15 spin-polarized electrons on Haldane's sphere at 2l = 26 with V₃ repulsion

N = 15 spin-polarized electrons share the 27 orbitals of one Landau level on a sphere, a finite shell with l = 13. That is the value 2l = (5/3) N + 1 of Jain's ν = 3/5 state. With n_m the number of pairs of angular momentum 2l − m (m odd), and Haldane's pseudopotentials V_m as coefficients,
H = n₃.
Bound the ground-state energy E.

Bounds are rounded outwards (lower ones down, upper ones up), and the certificate's constant down. Gaps come from the printed numbers.

The 13 numbers n_m ≥ 0 sum to 105. Spread evenly over the pair states they give 14.06, the mean energy of all 1.7×10⁷ states. The occupations 111100000000011111111111000 of the L_z orbitals give E ≤ 10.72. An unrestricted determinant (0.3 s) gives E ≤ 10.41. The best vector in 332,578 occupation states (87 s) gives E ≤ 8.94. Gaps to the best upper bound are given as shares of the 5.12 gained below that mean.

Minimizing ⟨H⟩ over mean n_m, under conditions that every state obeys, bounds E from below. The rank-k density multipole has the square G_k = 15 + 2 Σ R_k(m) n_m ≥ 0, where the 6j symbol in R_k(m) = 27(−1)^m{13 13 26−m; 13 13 k} makes it a polynomial in x = (26 − m)(27 − m)/364 − 1: R₁ = x, R₂ = (1092 x² + 3 x − 364)/725. The twelve holes form h_m = n_m − (1/9) w_m ≥ 0 pairs in a channel of w_m states, so n₁ ≥ 17/3, n₃ ≥ 47/9, n₅ ≥ 43/9 and so on.
The G_k with k ≤ 12 leave the bound at the trivial 0.
Each row gives the bound, and the multipole that its minimum violates most, both from unrounded n_m.
conditions | E ≥ | gap | worst multipole | time
G_k, k ≤ 12 | 0.00 | 175% | G₁₄ = −7.3 | 5 ms
G_k, k ≤ 16 | 0.03 | 174% | G₂₀ = −3.1 | 6 ms
G_k, k ≤ 20 | 0.38 | 167% | all ≥ 0 | 7 ms
all G_k, holes | 5.22 | 73% | all ≥ 0 | 30 ms

A rounded certificate for the full linear program subtracts
h₃
from H, leaving the constant 5.22222 and pair energies ≥ 0.00000. So E ≥ 0 + 5.22222 ≥ 5.22. The best trial state's excess of 3.72 over that sits, by unrounded values, in h₃ (100%).

For cubic O, O†O + OO† has no three-body part, so it constrains the n_m too. Its positivity for O = a†a†a† (T1: 35 blocks up to 5×5, 60 ms) gives 6.07 (gap 56%). Adding O = a†a†a (T2: 39 blocks up to 13×13, 0.3 s) gives 7.55 (gap 27%). In all, 7.55 ≤ E ≤ 8.94, with the lower bound from the run with T2, whose own certificate isn't printed.

The mean n_m for m ≤ 19 at each optimum, and the structure factor from all the unrounded n_m (uncertified):
m | x | spread evenly | linear program | + T1, T2 | best trial
1 | 0.79 | 15.26 | 17.36 | 13.78 | 14.05
3 | 0.52 | 14.06 | 5.22 | 7.56 | 8.94
5 | 0.27 | 12.86 | 21.66 | 18.58 | 16.53
7 | 0.04 | 11.67 | 7.28 | 11.10 | 10.74
9 | −0.16 | 10.47 | 22.15 | 14.51 | 13.78
11 | −0.34 | 9.27 | 8.05 | 9.87 | 9.74
13 | −0.50 | 8.08 | 3.00 | 6.00 | 7.37
15 | −0.64 | 6.88 | 4.98 | 6.51 | 7.34
17 | −0.75 | 5.68 | 3.94 | 5.24 | 5.50
19 | −0.85 | 4.49 | 1.67 | 3.79 | 4.01
G_k/15 for k = 1, …, 12, linear program: 0.74, 0, 0.27, 1.80, 0, 0, 0.22, 0, 0, 0.88, 1.92, 0.75.
+ T1, T2: 0.01, 0.09, 0.41, 1.30, 0.49, 0.35, 0.24, 0.26, 0.40, 0.90, 1.19, 0.65.
Best trial: 0.01, 0.16, 0.63, 0.94, 0.52, 0.38, 0.31, 0.32, 0.44, 0.75, 1.04, 0.63.

Adding ⟨H⟩ ≤ 8.94 and extremizing each quantity proves that every ground state has 12.34 ≤ ⟨n₁⟩ ≤ 16.05, 3.18 ≤ ⟨G₁₁⟩ ≤ 22.88 and G₁ ≤ 6.45. As L(L + 1) = 182 G₁, its angular momentum is L ≤ 33, out of a possible 90.